# Completing a square for each off-diagonal term: one C–C π bond and one C–C σ bond of triacetylene with its C4–C5 bond stretched to 2.05 Å

Triacetylene (C₆H₂, SMILES C#CC#CC#C, with its heavy atoms numbered from the left), with its C4–C5 bond stretched from 1.35 to 2.05 Å. Bond lengths in Å: C3–C4 1.22. We keep 4 electrons in 4 atom-centred combinations of RHF/6-31G orbitals, and freeze the other 34. They are 1 = sp(C4→C5), 2 = sp(C5→C4), 3 = p(C3), 4 = p(C4). Only the Coulomb integrals (pp|qq) and the larger exchange integrals (pq|pq) are kept, and the mean field of the others is included in h.

H = Σ h_pq E_pq + ½ Σ (pq|rs) (E_pq E_rs − δ_qr E_ps), where E_pq = a†_p↑ a_q↑ + a†_p↓ a_q↓. It is defined by these rounded integrals, in units of 10 millihartree, with h_pq = h_qp and (pq|rs) = (qp|rs) = (rs|pq). Any others are zero.
h11 = −184, h22 = −146, h33 = −122, h44 = −158, h12 = −20, h34 = −20
(11|11) = 74, (11|22) = 39, (11|33) = 30, (11|44) = 58, (22|22) = 74, (22|33) = 18, (22|44) = 30, (33|33) = 63, (33|44) = 35, (44|44) = 62
(14|14) = 7

Proved bounds are rounded outwards, the gaps between them come from the printed numbers, and a number after “at most” is rounded up. Means, estimates and other approximate numbers below are rounded one at a time, so a list of them can miss its exact total in the last digit, and one that shows as zero may just be small. The bounds and gains that are used to compare choices come from unrounded coefficients, so a proof with rounded ones can differ from them. Choices that are combined are tuned again together, so their gains do not simply add.

The aim is to bound the lowest energy E with two up and two down electrons from below, by using the Cauchy–Schwarz inequality to trade every term that moves electrons for terms that only count them.

## A trial state

H is small enough to diagonalize numerically, so we use the ground state and its energy to choose a short trial state, allowing up to nine configurations and 30 determinants in all. For an upper bound, mix these configurations, where |↑↓20⟩ means a†_1↑ a†_2↓ a†_3↑ a†_3↓ acting on the vacuum, and so on:
φ1 = |↑↓↑↓⟩ − |↑↓↓↑⟩ − |↓↑↑↓⟩ + |↓↑↓↑⟩
φ2 = |↑↓20⟩ − |↓↑20⟩
φ3 = |↑↓02⟩ − |↓↑02⟩
φ4 = |20↑↓⟩ − |20↓↑⟩
φ5 = |02↑↓⟩ − |02↓↑⟩
φ6 = |2020⟩
φ7 = |2002⟩
φ8 = |0202⟩
φ9 = |0220⟩
The determinant |↑↓↑↓⟩ has the energy −184 − 146 − 122 − 158 + 39 + 30 + 58 + 18 + 30 + 35 = −400. By the Slater–Condon rules, the lower triangle of ⟨φi|H + 400|φj⟩ is
φ1: −14
φ2: −80, 48
φ3: −80, 0, 48
φ4: −80, 0, 0, 60
φ5: −80, 0, 0, 0, 66
φ6: 0, −40, 0, −40, 0, 45
φ7: 0, 0, −40, −40, 0, 0, 70
φ8: 0, 0, −40, 0, −40, 0, 0, 48
φ9: 0, −40, 0, 0, −40, 0, 0, 0, 73
Take ψ = 50 φ1 + 36 φ2 + 36 φ3 + 34 φ4 + 32 φ5 + 27 φ6 + 22 φ7 + 25 φ8 + 21 φ9. Then ⟨ψ|H + 400|ψ⟩ = −1273402 and ⟨ψ|ψ⟩ = 21823, so E ≤ −400 − 1273402/21823 ≤ −458.35.

## The terms to pay for

Write a1 = a_1↑ and b1 = a_1↓, x1 = a1†a1 and y1 = b1†b1 for their occupations, x1′ = 1 − x1, and so on. Let D be the part of H that is diagonal in these occupations. The ground state can be taken even or odd under reversing all spins. Then a term and its mirror image have the same mean, so we add their coefficients, and we average over each determinant and its mirror image. Measured from −400, D has the values
|↑↓↓↑⟩ −7, |2↑↓0⟩ −6, |↑↓↑↓⟩ 0, |↑↑↓↓⟩ 0, |2↑0↓⟩ 19, |↑2↓0⟩ 20, |↑↓20⟩ 24, |↑↓02⟩ 24, |0↑↓2⟩ 26, |20↑↓⟩ 30, |02↑↓⟩ 33, |↑20↓⟩ 36, |2200⟩ 44, |2020⟩ 45, |0202⟩ 48, |↑0↓2⟩ 49, |0↑2↓⟩ 51, |↑02↓⟩ 65, |2002⟩ 70, |0220⟩ 73, |0022⟩ 105

The amplitude of a single hop can depend on the other occupations. Wherever the hop can act, we can rewrite it by using x + x′ = 1 and the fixed numbers of electrons: the x add up to 2 and the y add up to 2. We choose the form whose pieces will be cheapest, which usually means factors that are rarely 1 in ψ:
a2†a1: −40 becomes −40 y1′ − 40 y1
a4†a3: −40 becomes −40 y3′ − 40 y3

The rest of H is then Σ t (X + X†), with these terms.

| term | X | t | 2t ⟨X⟩ in ψ |
| --- | --- | --- | --- |
| 1 | a1†b4†b1a4 | 7 | 0.00 |
| 2 | a4†b4†b1a1 | 7 | 0.00 |
| 3 | y1a2†a1 | −40 | −18.93 |
| 4 | y1′a2†a1 | −40 | −17.80 |
| 5 | y3a4†a3 | −40 | −19.03 |
| 6 | y3′a4†a3 | −40 | −18.87 |

## Choosing how to factor each term

If X = ±A†B, and α and β are positive with αβ ≥ t², then
α A†A + β B†B + t (X + X†) = (αA ± tB)†(αA ± tB)/α + (β − t²/α) B†B ≥ 0.
So the term can be traded for −α A†A − β B†B, which is diagonal. In a state where these two have the means p and q, the best ratio is α/β = q/p, and the trade costs 2|t| √(pq). We want the factoring with the smallest pq, among those with at most two fermion operators in each factor. To estimate p and q, use ψ, adding 0.001 to the probability of every determinant, without normalizing again, so that none is free.

Term 1, a1†b4†b1a4:
(b4a1)†(b1a4): ⟨x1y4⟩ ≈ 0.258 and ⟨x4y1⟩ ≈ 0.258, which costs about 3.61
−(b1†a1)†(b4†a4): ⟨x1y1′⟩ ≈ 0.357 and ⟨x4y4′⟩ ≈ 0.338, which costs about 4.86
(a4†a1)†(b4†b1): ⟨x1x4′⟩ ≈ 0.272 and ⟨y1y4′⟩ ≈ 0.272, which costs about 3.81
(b1†b4)†(a1†a4): ⟨y1′y4⟩ ≈ 0.2615 and ⟨x1′x4⟩ ≈ 0.2615, which costs about 3.66
−(a4†b4)†(a1†b1): ⟨x4′y4⟩ ≈ 0.338 and ⟨x1′y1⟩ ≈ 0.357, which costs about 4.86
(a4†b1†)†(a1†b4†): ⟨x4′y1′⟩ ≈ 0.250 and ⟨x1′y4′⟩ ≈ 0.250, which costs about 3.50
Take (a4†b1†)†(a1†b4†).

Term 3, y1a2†a1:
(b1a2)†(b1a1): ⟨x2y1⟩ ≈ 0.35689 and ⟨x1y1⟩ ≈ 0.17053, which costs about 19.74
−(a1†b1)†(a2†b1): ⟨x1′y1⟩ ≈ 0.35689 and ⟨x2′y1⟩ ≈ 0.17053, which costs about 19.74
(y1)†(a2†a1): ⟨y1⟩ ≈ 0.5274 and ⟨x1x2′⟩ ≈ 0.5214, which costs about 41.95
(a1†a2)†(y1): ⟨x1′x2⟩ ≈ 0.503 and ⟨y1⟩ ≈ 0.527, which costs about 41.19
Take (b1a2)†(b1a1).

Term 5, y3a4†a3:
(b3a4)†(b3a3): ⟨x4y3⟩ ≈ 0.3380 and ⟨x3y3⟩ ≈ 0.1814, which costs about 19.81
−(a3†b3)†(a4†b3): ⟨x3′y3⟩ ≈ 0.3380 and ⟨x4′y3⟩ ≈ 0.1814, which costs about 19.81
(y3)†(a4†a3): ⟨y3⟩ ≈ 0.5194 and ⟨x3x4′⟩ ≈ 0.5134, which costs about 41.31
(a3†a4)†(y3): ⟨x3′x4⟩ ≈ 0.511 and ⟨y3⟩ ≈ 0.519, which costs about 41.20
Take (b3a4)†(b3a3).

## Balancing the squares

Factor the other terms by the same rule. The bound will be the lowest value of what is left of D, so no determinant may be lowered too far. Each proof is tuned with a small margin for rounding and a slight preference for small α and β, which can lower its bound a little. With the ratios that suit ψ, |2↑↓0⟩ would be left at about −98.6. Shifting the ratios numerically, to make the lowest value as high as possible, gives these.

| term | t | X | α A†A | β B†B | slack in ψ |
| --- | --- | --- | --- | --- | --- |
| 1 | 7 | (a4†b1†)†(a1†b4†) | 7 x4′y1′ | 7 x1′y4′ | 3.38 |
| 2 | 7 | (a1†b1†)†(a4†b4†) | 14.2 x1′y1′ | 3.46 x4′y4′ | 2.62 |
| 3 | −40 | (b1a2)†(b1a1) | 46.8 x2y1 | 34.19 x1y1 | 2.87 |
| 4 | −40 | (b1†a2)†(b1†a1) | 40 x2y1′ | 40 x1y1′ | 1.82 |
| 5 | −40 | (b3a4)†(b3a3) | 33.2 x4y3 | 48.2 x3y3 | 0.21 |
| 6 | −40 | (b3†a4)†(b3†a3) | 40 x4y3′ | 40 x3y3′ | 1.07 |

What is left of D is
|↑↓↓↑⟩ −87, |2↑↓0⟩ −87.05, |↑↓↑↓⟩ −87, |↑↑↓↓⟩ −87, |2↑0↓⟩ −58.59, |↑2↓0⟩ −73.86, |↑↓20⟩ −78.06, |↑↓02⟩ −59.4, |0↑↓2⟩ −64.8, |20↑↓⟩ −40.79, |02↑↓⟩ −64.8, |↑20↓⟩ −54.4, |2200⟩ −40.45, |2020⟩ −40.85, |0202⟩ −46.2, |↑0↓2⟩ −27.6, |0↑2↓⟩ −55, |↑02↓⟩ −26.8, |2002⟩ −4.19, |0220⟩ −46.86, |0022⟩ 9.4
Its lowest value gives E ≥ −400 − 87.05 = −487.05. That is at most 28.70 below the upper bound. The slacks in the table account for 11.97, and determinants that are left above the lowest for 16.73.

## Looking for better squares

No ratios can do much better with these squares, because they can't rule out a mixture of determinants with about these probabilities, each including its mirror image, in which the terms lower the energy by as much as the squares allow:
|↑↑↓↓⟩ 1.000
These are rounded, and any under 0.000001 are left out, so they may not add up to exactly 1.

A new square can help only if it rules that mixture out.
- Another factoring can help only if its pq is smaller for the mixture.
- Putting 1 = a†a + aa† between A† and B, for any spin orbital, gives factors with one more fermion operator, which lower fewer determinants.
- A square of two products lets its term lower the energy, whatever its sign in ψ. If the term doesn't really lower the energy, add a third product that cancels the other two on ψ. Its cross terms change other terms' coefficients.

For each term, we scan all the other factorings, and all the ways to insert 1 just once in its present factoring, to find which cost least for the mixture. We also scan the terms' factors for a third product that cancels well. The candidates are the most promising few of each kind, judged by their costs and by the terms' signs in ψ.

With the best unrounded ratios, the squares so far give about −487.00. Here are the candidates that the scan picks, with costs from the unrounded probabilities, and each with the rise from that when all the ratios are balanced again (computed, not proved).
1. Insert x3 + x3′ in term 1, for (a4†b1†a3)†(a1†b4†a3) − (a3†a4†b1†)†(a1†a3†b4†). Its cost for the mixture goes from 7.00 to 0.00. Rise: 2.93.
2. Factor some of term 4 as −(a1†b1†)†(a2†b1†). Its cost for the mixture goes from 40.00 to 0.00. Rise: 7.22.
3. Insert x1 + x1′ in term 4, for −(a1†b1†a2)†(x1b1†). Its cost for the mixture goes from 40.00 to 0.00. Rise: 8.35.
4. Factor some of term 6 as −(a3†b3†)†(a4†b3†). Its cost for the mixture goes from 40.00 to 0.00. Rise: 8.18.
5. Insert x3 + x3′ in term 6, for −(a3†b3†a4)†(x3b3†). Its cost for the mixture goes from 40.00 to 0.00. Rise: 8.35.
We add them in turn, largest rise first, and keep up to four that each gain more than 0.03 plus 6% of the gap to the upper bound, both alone and on top of those already kept. If together they close less than 15% of that gap, we keep none.
Take candidate 3, for a bound of about −478.65.

What can't be ruled out now is a mixture of determinants with about these probabilities, each including its mirror image, in which the terms lower the energy by as much as the squares allow:
|↑↓↓↑⟩ 0.036, |2↑↓0⟩ 0.714, |↑↓↑↓⟩ 0.048, |↑↓20⟩ 0.026, |↑↓02⟩ 0.097, |0202⟩ 0.080
These are rounded, and any under 0.000001 are left out, so they may not add up to exactly 1.

With the best unrounded ratios, the squares so far give about −478.65. Here are the candidates that the scan picks, with costs from the unrounded probabilities, and each with the rise from that when all the ratios are balanced again (computed, not proved).
1. Insert x3 + x3′ in term 2, for (a1†b1†a3)†(a4†b4†a3) − (a1†a3†b1†)†(a3†a4†b4†). Its cost for the mixture goes from 3.41 to 2.37. Rise: 0.18.
2. Factor some of term 3 as −(a1†b1)†(a2†b1). Its cost for the mixture goes from 45.84 to 15.34. Rise: 5.27.
3. Insert x1 + x1′ in term 3, for −(a1†b1a2)†(x1b1). Its cost for the mixture goes from 45.84 to 21.69. Rise: 8.25.
4. Factor some of term 4 as (b1†a2)†(b1†a1). Its cost for the mixture goes from 7.27 to 7.27. Rise: 0.00.
5. Insert y4 + y4′ in term 6, for (b3†b4a4)†(b3†b4a3) + (b3†b4†a4)†(b3†b4†a3). Its cost for the mixture goes from 21.24 to 6.87. Rise: 2.15.
Take candidate 3, for a bound of about −470.40.

We allow only two rounds, so we stop here.

## The improved proof

| term | t | X | α A†A | β B†B | slack in ψ |
| --- | --- | --- | --- | --- | --- |
| 1 | 7 | (a4†b1†)†(a1†b4†) | 7 x4′y1′ | 7 x1′y4′ | 3.38 |
| 2 | 7 | (a1†b1†)†(a4†b4†) | 10.2 x1′y1′ | 4.81 x4′y4′ | 2.28 |
| 3 | −40 | −(a1†b1a2)†(x1b1) | 35.33 x1′x2y1 | 45.3 x1y1 | 0.68 |
| 4 | −40 | −(a1†b1†a2)†(x1b1†) | 52.1 x1′x2y1′ | 30.72 x1y1′ | 0.32 |
| 5 | −40 | (b3a4)†(b3a3) | 32.26 x4y3 | 49.6 x3y3 | 0.14 |
| 6 | −40 | (b3†a4)†(b3†a3) | 55.8 x4y3′ | 28.68 x3y3′ | 0.03 |

What is left of D is
|↑↓↓↑⟩ −70.495, |2↑↓0⟩ −70.45, |↑↓↑↓⟩ −70.495, |↑↑↓↓⟩ −64.6, |2↑0↓⟩ −54.2, |↑2↓0⟩ −39.175, |↑↓20⟩ −70.435, |↑↓02⟩ −64.825, |0↑↓2⟩ −68.62, |20↑↓⟩ −45.77, |02↑↓⟩ −66.77, |↑20↓⟩ −31.925, |2200⟩ −6.11, |2020⟩ −54.71, |0202⟩ −70.1, |↑0↓2⟩ −24.73, |0↑2↓⟩ −57.98, |↑02↓⟩ −23.09, |2002⟩ −31.1, |0220⟩ −57.71, |0022⟩ 12.94
Its lowest value gives E ≥ −400 − 70.495 = −470.495. That is at most 12.15 below the upper bound. The slacks in the table account for 6.83, and determinants that are left above the lowest for 5.32.

## Result

So, rounding outwards, −470.50 ≤ E ≤ −458.35 is proved for this Hamiltonian. The window is 12.15 wide (about 122 millihartree), against the 51.35 by which the upper bound lies below the lowest determinant. Diagonalizing in floating point gives E ≈ −458.65, which isn't part of the proof.

# The same method for one C–C π bond and one C–C σ bond of triacetylene with its C4–C5 bond stretched to 2.90 Å

Triacetylene (C₆H₂, SMILES C#CC#CC#C, with its heavy atoms numbered from the left), with its C4–C5 bond stretched from 1.35 to 2.90 Å. Bond lengths in Å: C3–C4 1.22. We keep 4 electrons in 4 atom-centred combinations of RHF/6-31G orbitals, and freeze the other 34. They are 1 = sp(C4→C5), 2 = sp(C5→C4), 3 = p(C3), 4 = p(C4). Only the Coulomb integrals (pp|qq) and the larger exchange integrals (pq|pq) are kept, and the mean field of the others is included in h.

H = Σ h_pq E_pq + ½ Σ (pq|rs) (E_pq E_rs − δ_qr E_ps), where E_pq = a†_p↑ a_q↑ + a†_p↓ a_q↓. It is defined by these rounded integrals, in units of 10 millihartree, with h_pq = h_qp and (pq|rs) = (qp|rs) = (rs|pq). Any others are zero.
h11 = −168, h22 = −121, h33 = −119, h44 = −147, h12 = −7, h34 = −20
(11|11) = 66, (11|22) = 27, (11|33) = 29, (11|44) = 55, (22|22) = 66, (22|33) = 14, (22|44) = 22, (33|33) = 64, (33|44) = 35, (44|44) = 62
(14|14) = 6

The aim is to bound the lowest energy E with two up and two down electrons from below, by using the Cauchy–Schwarz inequality to trade every term that moves electrons for terms that only count them.

## A trial state

H is small enough to diagonalize numerically, so we use the ground state and its energy to choose a short trial state, allowing up to nine configurations and 30 determinants in all. For an upper bound, mix these configurations, where |↑↓20⟩ means a†_1↑ a†_2↓ a†_3↑ a†_3↓ acting on the vacuum, and so on:
φ1 = |↑↓↑↓⟩ − |↑↓↓↑⟩ − |↓↑↑↓⟩ + |↓↑↓↑⟩
φ2 = |↑↓20⟩ − |↓↑20⟩
φ3 = |↑↓02⟩ − |↓↑02⟩
φ4 = |20↑↓⟩ − |20↓↑⟩
φ5 = |02↑↓⟩ − |02↓↑⟩
φ6 = |2020⟩
φ7 = |2002⟩
φ8 = |0202⟩
φ9 = |0220⟩
The determinant |↑↓↑↓⟩ has the energy −168 − 121 − 119 − 147 + 27 + 29 + 55 + 14 + 22 + 35 = −373. By the Slater–Condon rules, the lower triangle of ⟨φi|H + 373|φj⟩ is
φ1: −12
φ2: −80, 46
φ3: −80, 0, 54
φ4: −28, 0, 0, 68
φ5: −28, 0, 0, 0, 76
φ6: 0, −14, 0, −40, 0, 45
φ7: 0, 0, −14, −40, 0, 0, 79
φ8: 0, 0, −14, 0, −40, 0, 0, 53
φ9: 0, −14, 0, 0, −40, 0, 0, 0, 79
Take ψ = 50 φ1 + 37 φ2 + 34 φ3 + 17 φ4 + 15 φ5 + 15 φ6 + 10 φ7 + 12 φ8 + 10 φ9. Then ⟨ψ|H + 373|ψ⟩ = −599137 and ⟨ψ|ψ⟩ = 16647, so E ≤ −373 − 599137/16647 ≤ −408.99.

## The terms to pay for

The ground state can be taken even or odd under reversing all spins. Then a term and its mirror image have the same mean, so we add their coefficients, and we average over each determinant and its mirror image. Measured from −373, D has the values
|2↑↓0⟩ −11, |↑↓↓↑⟩ −6, |↑↓↑↓⟩ 0, |↑↑↓↓⟩ 0, |2↑0↓⟩ 15, |↑2↓0⟩ 21, |↑↓20⟩ 23, |↑↓02⟩ 27, |0↑↓2⟩ 29, |20↑↓⟩ 34, |2200⟩ 35, |↑20↓⟩ 35, |02↑↓⟩ 38, |2020⟩ 45, |0↑2↓⟩ 51, |0202⟩ 53, |↑0↓2⟩ 57, |↑02↓⟩ 67, |0220⟩ 79, |2002⟩ 79, |0022⟩ 107

The amplitude of a single hop can depend on the other occupations. Wherever the hop can act, we can rewrite it by using x + x′ = 1 and the fixed numbers of electrons: the x add up to 2 and the y add up to 2. We choose the form whose pieces will be cheapest, which usually means factors that are rarely 1 in ψ:
a2†a1: −14 becomes −14 y1′ − 14 y1
a4†a3: −40 becomes −40 y3′ − 40 y3

The rest of H is then Σ t (X + X†), with these terms.

| term | X | t | 2t ⟨X⟩ in ψ |
| --- | --- | --- | --- |
| 1 | a1†b4†b1a4 | 6 | 0.00 |
| 2 | a4†b4†b1a1 | 6 | 0.00 |
| 3 | y1a2†a1 | −14 | −4.36 |
| 4 | y1′a2†a1 | −14 | −3.83 |
| 5 | y3a4†a3 | −40 | −19.73 |
| 6 | y3′a4†a3 | −40 | −18.02 |

## Choosing how to factor each term

Term 1, a1†b4†b1a4:
(b4a1)†(b1a4): ⟨x1y4⟩ ≈ 0.252 and ⟨x4y1⟩ ≈ 0.252, which costs about 3.02
−(b1†a1)†(b4†a4): ⟨x1y1′⟩ ≈ 0.461 and ⟨x4y4′⟩ ≈ 0.340, which costs about 4.75
(a4†a1)†(b4†b1): ⟨x1x4′⟩ ≈ 0.275 and ⟨y1y4′⟩ ≈ 0.275, which costs about 3.30
(b1†b4)†(a1†a4): ⟨y1′y4⟩ ≈ 0.254 and ⟨x1′x4⟩ ≈ 0.254, which costs about 3.05
−(a4†b4)†(a1†b1): ⟨x4′y4⟩ ≈ 0.340 and ⟨x1′y1⟩ ≈ 0.461, which costs about 4.75
(a4†b1†)†(a1†b4†): ⟨x4′y1′⟩ ≈ 0.261 and ⟨x1′y4′⟩ ≈ 0.261, which costs about 3.13
Take (b4a1)†(b1a4).

Term 5, y3a4†a3:
(b3a4)†(b3a3): ⟨x4y3⟩ ≈ 0.3402 and ⟨x3y3⟩ ≈ 0.1930, which costs about 20.50
−(a3†b3)†(a4†b3): ⟨x3′y3⟩ ≈ 0.3402 and ⟨x4′y3⟩ ≈ 0.1930, which costs about 20.50
(y3)†(a4†a3): ⟨y3⟩ ≈ 0.5332 and ⟨x3x4′⟩ ≈ 0.5272, which costs about 42.42
(a3†a4)†(y3): ⟨x3′x4⟩ ≈ 0.497 and ⟨y3⟩ ≈ 0.533, which costs about 41.17
Take (b3a4)†(b3a3).

Term 6, y3′a4†a3:
(b3†a4)†(b3†a3): ⟨x4y3′⟩ ≈ 0.1625 and ⟨x3y3′⟩ ≈ 0.3402, which costs about 18.81
−(a3†b3†)†(a4†b3†): ⟨x3′y3′⟩ ≈ 0.1625 and ⟨x4′y3′⟩ ≈ 0.3402, which costs about 18.81
(y3′)†(a4†a3): ⟨y3′⟩ ≈ 0.503 and ⟨x3x4′⟩ ≈ 0.527, which costs about 41.19
(a3†a4)†(y3′): ⟨x3′x4⟩ ≈ 0.4968 and ⟨y3′⟩ ≈ 0.5028, which costs about 39.98
Take (b3†a4)†(b3†a3).

## Balancing the squares

Factor the other terms by the same rule. With the ratios that suit ψ, |↑↑↓↓⟩ would be left at about −72.2. Shifting the ratios numerically, to make the lowest value as high as possible, gives these.

| term | t | X | α A†A | β B†B | slack in ψ |
| --- | --- | --- | --- | --- | --- |
| 1 | 6 | (b4a1)†(b1a4) | 6 x1y4 | 6 x4y1 | 2.92 |
| 2 | 6 | (a1†b1†)†(a4†b4†) | 6 x1′y1′ | 6 x4′y4′ | 1.35 |
| 3 | −14 | (b1a2)†(b1a1) | 14 x2y1 | 14 x1y1 | 2.72 |
| 4 | −14 | (b1†a2)†(b1†a1) | 14 x2y1′ | 14 x1y1′ | 3.08 |
| 5 | −40 | (b3a4)†(b3a3) | 39.91 x4y3 | 40.1 x3y3 | 0.87 |
| 6 | −40 | (b3†a4)†(b3†a3) | 40 x4y3′ | 40 x3y3′ | 1.37 |

What is left of D is
|2↑↓0⟩ −58, |↑↓↓↑⟩ −59.955, |↑↓↑↓⟩ −59.955, |↑↑↓↓⟩ −60, |2↑0↓⟩ −32, |↑2↓0⟩ −26, |↑↓20⟩ −37.1, |↑↓02⟩ −33, |0↑↓2⟩ −43.955, |20↑↓⟩ −25.955, |2200⟩ 1, |↑20↓⟩ −12, |02↑↓⟩ −21.955, |2020⟩ −15.1, |0↑2↓⟩ −22.055, |0202⟩ −7, |↑0↓2⟩ −15.955, |↑02↓⟩ −6.055, |0220⟩ 12.9, |2002⟩ 13, |0022⟩ 20.99
Its lowest value gives E ≥ −373 − 60 = −433. That is at most 24.01 below the upper bound. The slacks in the table account for 12.31, and determinants that are left above the lowest for 11.70.

## Looking for better squares

No ratios can do much better with these squares, because they can't rule out a mixture of determinants with about these probabilities, each including its mirror image, in which the terms lower the energy by as much as the squares allow:
|↑↑↓↓⟩ 1.000
These are rounded, and any under 0.000001 are left out, so they may not add up to exactly 1.

With the best unrounded ratios, the squares so far give about −433.00. Here are the candidates that the scan picks, with costs from the unrounded probabilities, and each with the rise from that when all the ratios are balanced again (computed, not proved).
1. Insert x2 + x2′ in term 1, for −(b4a2a1)†(b1a4a2) + (a2†b4a1)†(a2†b1a4). Its cost for the mixture goes from 6.00 to 0.00. Rise: 3.42.
2. Factor some of term 4 as −(a1†b1†)†(a2†b1†). Its cost for the mixture goes from 14.00 to 0.00. Rise: 8.62.
3. Insert x1 + x1′ in term 4, for −(a1†b1†a2)†(x1b1†). Its cost for the mixture goes from 14.00 to 0.00. Rise: 9.59.
4. Factor some of term 6 as −(a3†b3†)†(a4†b3†). Its cost for the mixture goes from 40.00 to 0.00. Rise: 10.95.
5. Insert x3 + x3′ in term 6, for −(a3†b3†a4)†(x3b3†). Its cost for the mixture goes from 40.00 to 0.00. Rise: 12.63.
Take candidate 5, for a bound of about −420.37.

What can't be ruled out now is a mixture of determinants with about these probabilities, each including its mirror image, in which the terms lower the energy by as much as the squares allow:
|2↑↓0⟩ 0.625, |↑↓↓↑⟩ 0.064, |↑↓↑↓⟩ 0.067, |↑↓02⟩ 0.173, |0↑2↓⟩ 0.054, |0202⟩ 0.017
These are rounded, and any under 0.000001 are left out, so they may not add up to exactly 1.

With the best unrounded ratios, the squares so far give about −420.37. Here are the candidates that the scan picks, with costs from the unrounded probabilities, and each with the rise from that when all the ratios are balanced again (computed, not proved).
1. Factor some of term 1 as (a4†b1†)†(a1†b4†). Its cost for the mixture goes from 1.44 to 0.73. Rise: 0.51.
2. Insert x2 + x2′ in term 1, for −(b4a2a1)†(b1a4a2) + (a2†b4a1)†(a2†b1a4). Its cost for the mixture goes from 1.44 to 0.00. Rise: 0.51.
3. Factor some of term 3 as −(a1†b1)†(a2†b1). Its cost for the mixture goes from 15.09 to 6.10. Rise: 3.21.
4. Insert x1 + x1′ in term 3, for −(a1†b1a2)†(x1b1). Its cost for the mixture goes from 15.09 to 8.63. Rise: 3.00.
5. Insert x4 + x4′ in term 5, for −(x4b3)†(a4†b3a3). Its cost for the mixture goes from 5.67 to 4.01. Rise: 0.20.
Take candidate 3, for a bound of about −417.16.

We allow only two rounds, so we stop here.

## The improved proof

| term | t | X | α A†A | β B†B | slack in ψ |
| --- | --- | --- | --- | --- | --- |
| 1 | 6 | (b4a1)†(b1a4) | 6 x1y4 | 6 x4y1 | 2.92 |
| 2 | 6 | (a1†b1†)†(a4†b4†) | 13.5 x1′y1′ | 2.67 x4′y4′ | 1.05 |
| 3 | −6.5 | (b1a2)†(b1a1) | 4.83 x2y1 | 8.75 x1y1 | 0.63 |
| 3 | −7.5 | −(a1†b1)†(a2†b1) | 5.63 x1′y1 | 10 x2′y1 | 0.75 |
| 4 | −14 | (b1†a2)†(b1†a1) | 23.7 x2y1′ | 8.28 x1y1′ | 0.90 |
| 5 | −40 | (b3a4)†(b3a3) | 29.04 x4y3 | 55.1 x3y3 | 0.03 |
| 6 | −40 | −(a3†b3†a4)†(x3b3†) | 55.7 x3′x4y3′ | 28.73 x3y3′ | 0.05 |

What is left of D is
|2↑↓0⟩ −44.2, |↑↓↓↑⟩ −44.255, |↑↓↑↓⟩ −44.255, |↑↑↓↓⟩ −44.17, |2↑0↓⟩ −35.015, |↑2↓0⟩ −17.255, |↑↓20⟩ −44.14, |↑↓02⟩ −44.07, |0↑↓2⟩ −25.235, |20↑↓⟩ −19.635, |2200⟩ 18.75, |↑20↓⟩ −20.07, |02↑↓⟩ −28.085, |2020⟩ −31.52, |0↑2↓⟩ −43.97, |0202⟩ −39.9, |↑0↓2⟩ 10.16, |↑02↓⟩ −20.575, |0220⟩ −15.97, |2002⟩ −7.45, |0022⟩ 9.36
Its lowest value gives E ≥ −373 − 44.255 = −417.255. That is at most 8.27 below the upper bound. The slacks in the table account for 6.33, and determinants that are left above the lowest for 1.94.

## Result

So, rounding outwards, −417.26 ≤ E ≤ −408.99 is proved for this Hamiltonian. The window is 8.27 wide (about 83 millihartree), against the 24.99 by which the upper bound lies below the lowest determinant. Diagonalizing in floating point gives E ≈ −409.41, which isn't part of the proof.